Ground-state bootstrap of a Fermi–Pasta–Ulam–Tsingou chain with fixed ends

On the whole of ℝ⁴, with ħ = 1, H = 0.5p_x² + 0.5p_y² + p_z² + 0.5p_w² + V and
  V = −0.5[x² + (y − x)² + (z − y)² + (w − z)² + w²] + [x⁴ + (y − x)⁴ + (z − y)⁴ + (w − z)⁴ + w⁴] + x².
Bound the ground energy E₀ on both sides.

Bounds, including derived ones, are rounded outwards (lower ones down, upper ones up). Widths, growth factors and percentages come from the printed numbers, and keep two significant digits.

Expanded, V = 2x⁴ − 4x³y + 6x²y² − 4xy³ + 2y⁴ − 4y³z + 6y²z² − 4yz³ + 2z⁴ − 4z³w + 6z²w² − 4zw³ + 2w⁴ + xy − y² + yz − z² + zw − w². The ground state is invariant under (x, y, z, w) → (−x, −y, −z, −w). The partial derivatives of V are
  V_x = 8x³ − 12x²y + 12xy² − 4y³ + y
  V_y = −4x³ + 12x²y − 12xy² + 8y³ − 12y²z + 12yz² − 4z³ + x − 2y + z
  V_z = −4y³ + 12y²z − 12yz² + 8z³ − 12z²w + 12zw² − 4w³ + y − 2z + w
  V_w = −4z³ + 12z²w − 12zw² + 8w³ + z − 2w
Stationarity, ⟨[H, O]⟩ = 0, gives
  O = xp_x: ⟨p_x²⟩ = 8⟨x⁴⟩ − 12⟨x³y⟩ + 12⟨x²y²⟩ − 4⟨xy³⟩ + ⟨xy⟩
  O = yp_y: ⟨p_y²⟩ = −4⟨x³y⟩ + 12⟨x²y²⟩ − 12⟨xy³⟩ + 8⟨y⁴⟩ − 12⟨y³z⟩ + 12⟨y²z²⟩ − 4⟨yz³⟩ + ⟨xy⟩ − 2⟨y²⟩ + ⟨yz⟩
  O = zp_z: ⟨p_z²⟩ = −2⟨y³z⟩ + 6⟨y²z²⟩ − 6⟨yz³⟩ + 4⟨z⁴⟩ − 6⟨z³w⟩ + 6⟨z²w²⟩ − 2⟨zw³⟩ + 0.5⟨yz⟩ − ⟨z²⟩ + 0.5⟨zw⟩
  O = wp_w: ⟨p_w²⟩ = −4⟨z³w⟩ + 12⟨z²w²⟩ − 12⟨zw³⟩ + 8⟨w⁴⟩ + ⟨zw⟩ − 2⟨w²⟩
  O = xp_y − yp_x: −4⟨x⁴⟩ + 4⟨x³y⟩ − 4⟨xy³⟩ − 12⟨xy²z⟩ + 12⟨xyz²⟩ − 4⟨xz³⟩ + 4⟨y⁴⟩ + ⟨x²⟩ − 2⟨xy⟩ + ⟨xz⟩ − ⟨y²⟩ = 0
  O = 2xp_z − zp_x: −8⟨x³z⟩ + 12⟨x²yz⟩ − 8⟨xy³⟩ + 12⟨xy²z⟩ − 24⟨xyz²⟩ + 16⟨xz³⟩ − 24⟨xz²w⟩ + 24⟨xzw²⟩ − 8⟨xw³⟩ + 4⟨y³z⟩ + 2⟨xy⟩ − 4⟨xz⟩ + 2⟨xw⟩ − ⟨yz⟩ = 0
So E₀ = ⟨ε⟩, with ε = 6x⁴ − 12x³y + 18x²y² − 12xy³ + 6y⁴ − 12y³z + 18y²z² − 12yz³ + 6z⁴ − 12z³w + 18z²w² − 12zw³ + 6w⁴ + 2xy − 2y² + 2yz − 2z² + 2zw − 2w².

Every state has ⟨O†O⟩ ≥ 0, and the ground state also has ⟨O†[H, O]⟩ ≥ 0, as O cannot lower its energy. For O = ∂_x + W, with a polynomial W, these are ⟨P⟩ ≥ 0 and ⟨N⟩ ≥ 0, where
  P = xV_x + W² − W_x, N = ½V_xx − 2WV_x + 0.5W_x² + 0.5W_y² + W_z² + 0.5W_w², and likewise in the other variables, with their own ⟨p²⟩ from above as the first term of P.

From below:
  O = ∂_x + 1.8x − 0.4y: P₁ = 8x⁴ − 12x³y + 12x²y² − 4xy³ + 3.24x² − 0.44xy + 0.16y² − 1.8
  O = ∂_y − 0.4x + 1.4y − 0.4z − 0.1w: P₂ = −4x³y + 12x²y² − 12xy³ + 8y⁴ − 12y³z + 12y²z² − 4yz³ + 0.16x² − 0.12xy + 0.32xz + 0.08xw − 0.04y² − 0.12yz − 0.28yw + 0.16z² + 0.08zw + 0.01w² − 1.4
  O = ∂_z − 0.4y + 1.2z − 0.4w: P₃ = −2y³z + 6y²z² − 6yz³ + 4z⁴ − 6z³w + 6z²w² − 2zw³ + 0.16y² − 0.46yz + 0.32yw + 0.44z² − 0.46zw + 0.16w² − 1.2
  O = ∂_w − 0.1y − 0.4z + 1.4w: P₄ = −4z³w + 12z²w² − 12zw³ + 8w⁴ + 0.01y² + 0.08yz − 0.28yw + 0.16z² − 0.12zw − 0.04w² − 1.4
  ε − 0.5P₁ − 0.5P₂ − P₃ − 0.5P₄ = 2x⁴ − 4x³y + 6x²y² − 4xy³ + 2y⁴ − 4y³z + 6y²z² − 4yz³ + 2z⁴ − 4z³w + 6z²w² − 4zw³ + 2w⁴ − 1.7x² + 2.28xy − 0.16xz − 0.04xw − 2.225y² + 2.48yz − 0.04yw − 2.6z² + 2.48zw − 2.145w² + 3.5
This is 1.87 plus a sum of squares, whose exact Gram matrix has size 11.
Hence E₀ ≥ 1.87.

From above:
  O = ∂_x + 3.9x − 0.1z: N₅ = −62.4x⁴ + 93.6x³y + 1.6x³z − 93.6x²y² − 2.4x²yz + 31.2xy³ + 2.4xy²z − 0.8y³z + 12x² − 19.8xy + 6y² + 0.2yz + 7.615
  O = ∂_y + 4.2y − 0.2z: N₆ = 33.6x³y − 1.6x³z − 100.8x²y² + 4.8x²yz + 100.8xy³ − 4.8xy²z − 67.2y⁴ + 104y³z − 105.6y²z² + 38.4yz³ − 1.6z⁴ + 6x² − 20.4xy + 0.4xz + 28.8y² − 21.2yz + 6.4z² + 7.86
  O = ∂_z − 0.1x − 0.2y + 3.1z − 0.2w: N₇ = −0.8xy³ + 2.4xy²z − 2.4xyz² + 1.6xz³ − 2.4xz²w + 2.4xzw² − 0.8xw³ − 1.6y⁴ + 29.6y³z − 1.6y³w − 79.2y²z² + 4.8y²zw + 77.6yz³ − 9.6yz²w + 4.8yzw² − 1.6yw³ − 49.6z⁴ + 77.6z³w − 79.2z²w² + 29.6zw³ − 1.6w⁴ + 0.2xy − 0.4xz + 0.2xw + 6.4y² − 19yz + 0.8yw + 24.4z² − 19zw + 6.4w² + 8.655
  O = ∂_w − 0.2z + 4.2w: N₈ = −1.6z⁴ + 38.4z³w − 105.6z²w² + 104zw³ − 67.2w⁴ + 6.4z² − 21.2zw + 28.8w² + 7.86
  −ε − 0.12N₅ − 0.12N₆ − 0.16N₇ − 0.11N₈ = 1.488x⁴ − 3.264x³y + 5.328x²y² − 0.288x²yz − 3.712xy³ − 0.096xy²z + 0.384xyz² − 0.256xz³ + 0.384xz²w − 0.384xzw² + 0.128xw³ + 2.32y⁴ − 5.12y³z + 0.256y³w + 7.344y²z² − 0.768y²zw − 5.024yz³ + 1.536yz²w − 0.768yzw² + 0.256yw³ + 2.304z⁴ − 4.64z³w + 6.288z²w² − 4.176zw³ + 1.648w⁴ − 2.16x² + 2.792xy + 0.016xz − 0.032xw − 3.2y² + 3.56yz − 0.128yw − 3.376z² + 3.372zw − 2.192w² − 4.1064
This is −6.6 plus a sum of squares, whose exact Gram matrix has size 11.
Hence E₀ ≤ 6.6.

Give weight 1 to x, y, z and w and weight 2 to each momentum. Both conditions, for all O up to a total weight, and stationarity, for products of two such O, form a semidefinite program in the moments. Its least and greatest ⟨H⟩ bound E₀, and its duals are checked exactly. The width between the bounds is relative to the zero-point energy, E₀ − min V ≈ 3.88.

constraints | free moments | lower | upper | width | seconds
⟨V⟩ with position moments only | 45 | −0.2501 | none | — | 0.03
weight 2, without ⟨O†[H, O]⟩ ≥ 0 | 39 | 2.13 | none | — | 0.05
weight 2 (19 operators) | 39 | 2.13 | 5.69 | 0.92 | 0.08
weight 3 (55 operators) | 143 | 3.611 | 3.81 | 0.051 | 2

Trial states give E₀ ≤ 4.11 (Hartree product) and E₀ ≤ 3.628 (15 oscillator states a variable). The bootstrap's upper bound passes the first at weight 3.

With constraints left out at weight 3, each bound's distance from the opposite end of the best interval, [3.611, 3.628], grows by the factor in brackets:

restriction | lower | upper
no O above weight 2 mixes three variables | 3.608 (×1.2) | 3.81 (×1.0)
⟨O†O⟩ only without momenta | 0.60 (×180) | 5.29 (×8.4)
no O of weight 3 acts on x | 3.31 (×19) | 4.30 (×3.5)
no O of weight 3 acts on y | 3.13 (×29) | 4.62 (×5.1)
no O of weight 3 acts on w | 3.19 (×26) | 4.48 (×4.4)

The same constraints bound other means. The further columns are uncertified.

mean of | certified at weight 3 | a loose optimum at weight 2, without ⟨O†[H, O]⟩ ≥ 0 | Hartree product state
x² | [0.220, 0.238] | 0.30 | 0.20
y² | [0.270, 0.315] | 0.46 | 0.18
z² | [0.360, 0.420] | 0.60 | 0.25
w² | [0.263, 0.301] | 0.43 | 0.21
xy | [0.070, 0.092] | 0.11 | 0 within 10⁻⁴
zw | [0.109, 0.149] | 0.21 | 0 within 10⁻⁴
yw | [0.048, 0.084] | 0.12 | 0 within 10⁻⁴
x⁴ | [0.141, 0.158] | 0.091 | 0.11
p_x² | [1.228, 1.281] | 0.91 | 1.29

O = 0.57x + y + 0.51z + 0.84w − 0.04x³ has zero mean, ⟨O[H, O]⟩ ≤ 1.2614 and ⟨O²⟩ ≥ 1.0709, so E₁ − E₀ ≤ 1.178 (diagonalization gives 1.107). The variance of y is at least 0.27, so the dipole sum rule makes its polarizability at least 4 × 0.27² ≥ 0.291. A Gaussian with variances 0.19, 0.18, 0.24 and 0.21 gives E₀ ≤ 4.148, above the best upper bound by 13% of the zero-point energy.